Free energy of a spin-1/2 Heisenberg cluster of seven sites

Quantum spins a, b, c, d, e, f, g of size 1/2 have H = ΣJ S·S′ = 2 (a·b + a·e + b·e + e·f) + b·c + c·d + c·f + c·g. With ħ and Boltzmann's constant 1, bound F = −T ln Z at T = 1.

Bounds are rounded outwards (lower ones down, upper ones up), and the gaps between them come from the printed numbers.

There are 2⁷ = 128 states. With X = S(S + 1) = 3/4, the means mₙ of Hⁿ over them are m₁ = 0, m₂ = ΣJ²XX′/3 = (4×4×(3/4)² + 4×(3/4)²)/3 = 15/4 and, with one triangle, abe, m₃ = (2/3)ΣΠ(JX) − ΣJ³XX′/6 = (2/3)(27/8) − (81/4)/6 = −9/8. Exact integer traces give the next ones as 897/32, −855/32, 35289/128, −121989/256.

Adding angular momenta, 2 (a·b + a·e + b·e) ≥ −3/2, c·(b + d + f + g) ≥ −3/2 and 2 e·f ≥ −3/2, so H ≥ −9/2. Parallel spins give the ceiling 3.

Z/128 is the mean over the spectrum of φ(x) = exp(−x), whose derivatives alternate in sign. A Gauss, Radau or Lobatto rule replaces the spectrum by a few weighted nodes with the same first K moments. It fixes none, one or both of those two ends as nodes, and the others are the roots of an orthogonal polynomial. By Hermite's remainder it overestimates Z if it has a node at −9/2, and otherwise underestimates it.
K = 2: Radau gives (5/32) φ(−9/2) + (27/32) φ(5/6) ≈ 14.065 + 0.367, so F ≥ −7.522.
   Radau gives (12/17) φ(−5/4) + (5/17) φ(3) ≈ 2.464 + 0.015, so F ≤ −5.759.
K = 3: Lobatto gives (41/525) φ(−9/2) + 0.6975 φ(−6/13) + (101/450) φ(3) ≈ 7.030 + 1.107 + 0.011, so F ≥ −6.950.
   Gauss, from the roots of 20x² + 6x − 75, gives 0.4614 φ((−3 − √1509)/20) + 0.5386 φ((−3 + √1509)/20) ≈ 3.739 + 0.090, so F ≤ −6.194.
K = 4: Radau, from the roots of 808x² − 630x − 2303, gives 0.043033 φ(−9/2) + 0.5303 φ(−1.343) + 0.4267 φ(2.123) ≈ 3.874 + 2.031 + 0.051, so F ≥ −6.637.
   Radau, from the roots of 328x² + 680x − 503, gives 0.30049 φ(−2.6515) + 0.5376 φ(0.5784) + (727/4489) φ(3) ≈ 4.260 + 0.301 + 0.008, so F ≤ −6.371.
K = 5: Lobatto, from the roots of 24632x² + 21420x − 51457, gives 0.026642 φ(−9/2) + 0.39262 φ(−1.944) + 0.44614 φ(1.075) + 0.13460 φ(3) ≈ 2.398 + 2.743 + 0.152 + 0.007, so F ≥ −6.520.
   Gauss, from the roots of 5816x³ + 6012x² − 41671x − 16002, gives 0.1926150 φ(−3.073577) + 0.486882 φ(−0.371264) + 0.32050 φ(2.4111) ≈ 4.16416 + 0.70577 + 0.02875, so F ≤ −6.440.
K = 6: Radau, from the roots of x³ − 0.34064x² − 6.0933x + 1.1658, gives 0.01781 φ(−9/2) + 0.28432 φ(−2.4003) + 0.4311 φ(0.1904) + 0.2668 φ(2.550) ≈ 1.603 + 3.135 + 0.356 + 0.021, so F ≥ −6.485.
   Radau, from the roots of x³ + 2.9170x² − 3.2605x − 5.6395, gives 0.1255 φ(−3.388) + 0.414784 φ(−1.07596) + 0.3494 φ(1.547) + 0.1103 φ(3) ≈ 3.716 + 1.216 + 0.074 + 0.005, so F ≤ −6.463.

Twenty traces took <0.01 s. Gaps are relative to −T ln 128 − F, which is 1.62 at the last row's midpoint, and K = 11 is skipped.
K | F ≥ | F ≤ | gap
6 | −6.485 | −6.463 | 1.4%
7 | −6.4737 | −6.4692 | 0.28%
8 | −6.47159 | −6.47069 | 0.056%
9 | −6.47118 | −6.47100 | 0.011%
10 | −6.471095 | −6.471066 | 0.0018%
12 | −6.47107737 | −6.47107678 | 3.6×10⁻⁵%
For the lower bound at K = 6, the bond-by-bond floor −9 gives −6.614, and the floor −4.16 from a certified diagonalization gives −6.480.

The susceptibility has χT = tr M²e^(−H/T)/Z, with M = ΣSᶻ. The same rules bound that trace, on the spectrum weighted by M², and it is divided by the opposite bound on Z. The mean of M² over all states is ΣX/3 = 7/4, that of M²H is (2/9)ΣJXX′ = 3/2, and higher powers of H give 117/16, 351/32, 6819/128, 10077/128. With K = 12:
T | F ≥ | F ≤ | χT ≥ | χT ≤
4 | −19.880 | −19.879 | 1.407 | 1.408
2 | −10.618 | −10.617 | 1.148 | 1.149
1 | −6.472 | −6.471 | 0.846 | 0.847
1/2 | −4.874 | −4.873 | 0.602 | 0.604
1/4 | −4.39 | −4.36 | 0.33 | 0.43